Temple and Schur bounds for Mn₃Cr₂ as an edge-capped cubane

Sites 1, 2, 5 are Mn²⁺ (s = 5/2); sites 3, 4 are Cr³⁺ (s = 3/2). H = Σ J Sᵢ·Sⱼ over 8 bonds (model values, cm⁻¹):
J = 12 on 3–4
J = 8 on 1–3, 1–4, 2–3, 2–4
J = 3 on 1–5, 2–5
J = 2 on 1–2
Bound E(S), the lowest energy of total spin S, and find the ground state's spin.

Bounds are rounded outwards (lower ones down, upper ones up), and the squared elements w and the terms of Schur's sum are rounded up. Errors and differences come from the printed numbers.

With S(…) summing spins, H is H₀ = 2 S₁·S₂ + 12 S₃·S₄ + 8 S(1,2)·S(3,4) + 3 S(1,2,3,4)·S₅ plus V = −3 S₃·S₅ − 3 S₄·S₅. If S(1,2), S(3,4) and S(1,2,3,4) have spins a, b and c, H₀ has Kambe's levels ε = −3 a(a+1) + 2 b(b+1) + 2.5 c(c+1) + 1.5 S(S+1) − 75.625. Piece by piece,
  −3 S₃·S₅ ≥ −3×(3/2)×(5/2) = −11.25
  −3 S₄·S₅ ≥ −3×(3/2)×(5/2) = −11.25
So V ≥ −11.25 − 11.25 = −22.5.

By Weyl, a sector's nth level is at least its nth ε − 22.5; ρ is this bound for n = 2. Its first Kambe state has ⟨H⟩ = η ≥ E, where each bond of V adds J × projection factors × the dot product of the groups it joins. V's squared elements w to other states follow from 6j symbols, and only nonzero ones are listed. Temple gives E ≥ η − Σw/(ρ − η) if η < ρ. The Schur complement gives E ≥ L if L < ρ and Σ w/(ε − 22.5 − L) ≤ η − L.

S = 1/2, 29 multiplets: (a, b, c) = (5, 3, 2) at ε = −125.5, (5, 2, 3) at −122.5, (5, 3, 3) at −110.5, (4, 2, 2) at −107.5, …
  η = −125.5 − 3×(−1/2)×(−7) − 3×(−1/2)×(−7) = −146.5, and ρ = −145.
  To (5, 3, 3) at −110.5: w = (−3 − 3)²×5/8 = 22.5
  Temple: E ≥ −146.5 − 22.5/1.5 ≥ −161.500, worse than Weyl's −148.
  Schur: L = −148.001 works, as 22.5/15.001 ≤ 1.5 ≤ 1.501.

S = 3/2, 52 multiplets: (a, b, c) = (5, 3, 2) at ε = −121, (5, 2, 3) at −118, (5, 3, 3) at −106, (5, 1, 4) at −106, …
  η = −121 − 3×(−1/2)×(−11/2) − 3×(−1/2)×(−11/2) = −137.5, and ρ = −140.5.
  To (5, 3, 3) at −106: w = (−3 − 3)²×16/7 < 82.2858
  Temple fails, as η ≥ ρ.
  Schur: L = −143.126 works, as 82.2858/14.626 ≤ 5.625995 ≤ 5.626.

Diagonalization certifies −147.26874 ≤ E(1/2) ≤ −147.26873. Errors from that upper end, relative to η − E ≈ −146.5 + 147.26873 = 0.76873, with Schur and Ritz keeping the lowest Kambe states exactly:
  Weyl: ≥ −148 (95.1%)
  Temple: ≥ −161.500 (1851%)
  1 to 2 states: ≥ −148.001 (95.3%), ≤ −146.5 (100%)
  3 states: ≥ −147.26874 (<0.01%), ≤ −147.26873 (<0.01%)
Second-order perturbation theory, −146.5 − 22.5/15 ≈ −148.000, is too low by 95.1% of η − E.

For other spins Weyl gives E(5/2) ≥ −136 from (5, 3, 2), E(7/2) ≥ −125.5 from (5, 3, 2), E(9/2) ≥ −112 from (5, 3, 2), and no less for the rest. So S = 1/2 is lowest, by between −143.126 + 147.26873 = 4.14273 and −137.5 + 147.26874 = 9.76874 cm⁻¹.